A two-dimensional donor with Rashba coupling, in an in-plane Zeeman field

In effective atomic units, H = ½p² + 2(σ_xp_y − σ_yp_x) − 0.25σ_x − 1/r, with Pauli matrices σ. Enclose E, the second level with even parity under x → −x combined with σ_x, in the 2D continuum.

Bounds are rounded outwards (lower ones down, upper ones up). Gaps and percentages come from the printed numbers.

Without the attraction, H₀ has the lowest band ½p² − √((2p_y − 0.25)² + (2p_x)²). At its minimum the spin lies along the field, and the energy is E₀ = −2²/2 − 0.25 = −2.25. Below, a label (m, spin) stands for its normalized projection on the mirror sector, so that m = 0 with ↑ has the spinor (|↑⟩ + |↓⟩)/√2.

Giving 0.125p² to the attraction puts its second level in this sector, n = 3/2, at −(2/9)/0.25. Then the band of H₀ − 0.125p² starts at −2²/1.5 − 0.25 = −35/12. Together, E ≥ −3.8056.

To prove E ≥ ε, show that H − ε has at most one negative eigenvalue. For a share t of the kinetic energy, write H − ε = [t(p² + λ²)/2 − 1/r] + W. The bracket is diagonal in the Sturmians, which are Coulomb functions with the common exponent λ and ⟨1/r⟩ = 1. Its entries are tλn − 1, with n = radial nodes + |m| + ½, so only the first few are negative. If W ≥ 0, then W ≥ WP(PWP)⁻¹PW for any projector P (Aronszajn), and with P on a few Sturmians that leaves a finite matrix.

Now P takes all Sturmians with n ≤ N. The upper bound is Rayleigh–Ritz's in the same shells, with its own λ, and both are checked in interval arithmetic.
N | functions | λ | t | lower | upper | gap/binding | seconds, given λ
3/2 | 4 | 2.5 | 0.21 | −3.44 | −0.4 | 4.1 | 0.009
5/2 | 9 | 2.5 | 0.173 | −3.23 | −2.70 | 0.72 | 0.01
9/2 | 25 | 2.5 | 0.143 | −3.032 | −2.948 | 0.11 | 0.01
13/2 | 49 | 2.5 | 0.136 | −2.9913 | −2.9798 | 0.016 | 0.02
19/2 | 100 | 2.5 | 0.135 | −2.98530 | −2.98478 | 7.1e-4 | 0.03
27/2 | 196 | 2.5 | 0.135 | −2.9850484 | −2.9850409 | 1.0e-5 | 0.07
39/2 | 400 | 2.5 | 0.13 | −2.985045003 | −2.985044988 | 2.0e-8 | 0.2
The binding energy obeys 0.735044988 ≤ E₀ − E ≤ 0.735045003, and relative gaps use its lower end. The earlier lower bound falls short of the best upper one by 112% (shared kinetic energy).

Keeping only the lowest angular momenta, at N = 27/2 and the same λ, with t searched afresh:
max abs(m) | its weight in ψ at N = 39/2 (uncertified) | lower | upper
0 | 0.0040 | −3.84 | −0.4
1 | 0.4679 | −3.38 | −2.55
2 | 0.4782 | −3.053 | −2.949
3 | 0.0475 | −2.9875 | −2.9829
4 | 0.0023 | −2.985106 | −2.984954

The best Ritz function's moments (uncertified) are ⟨1/r⟩ ≈ 1.16, ⟨r⟩ ≈ 1.10, ⟨σ_xp_y − σ_yp_x⟩ ≈ −2.32 and ⟨σ_x⟩ ≈ 0.348.

Other levels, bounded the same way:
sector | level | lower | upper | level − E ≥ | ≤
odd mirror parity | 1 | −4.88024 | −4.88023 | −1.89520 | −1.89518
even mirror parity | 1 | −5.21220 | −5.21219 | −2.22716 | −2.22714

Varying a factor on the coupling:
factor | E₀ | binding at least | at most
0.3 | −0.43 | 0.29698 | 0.29699
0.7 | −1.23 | 0.54060 | 0.54061
1 | −2.25 | 0.73504 | 0.73505
1.4 | −4.17 | 0.98427 | 0.98428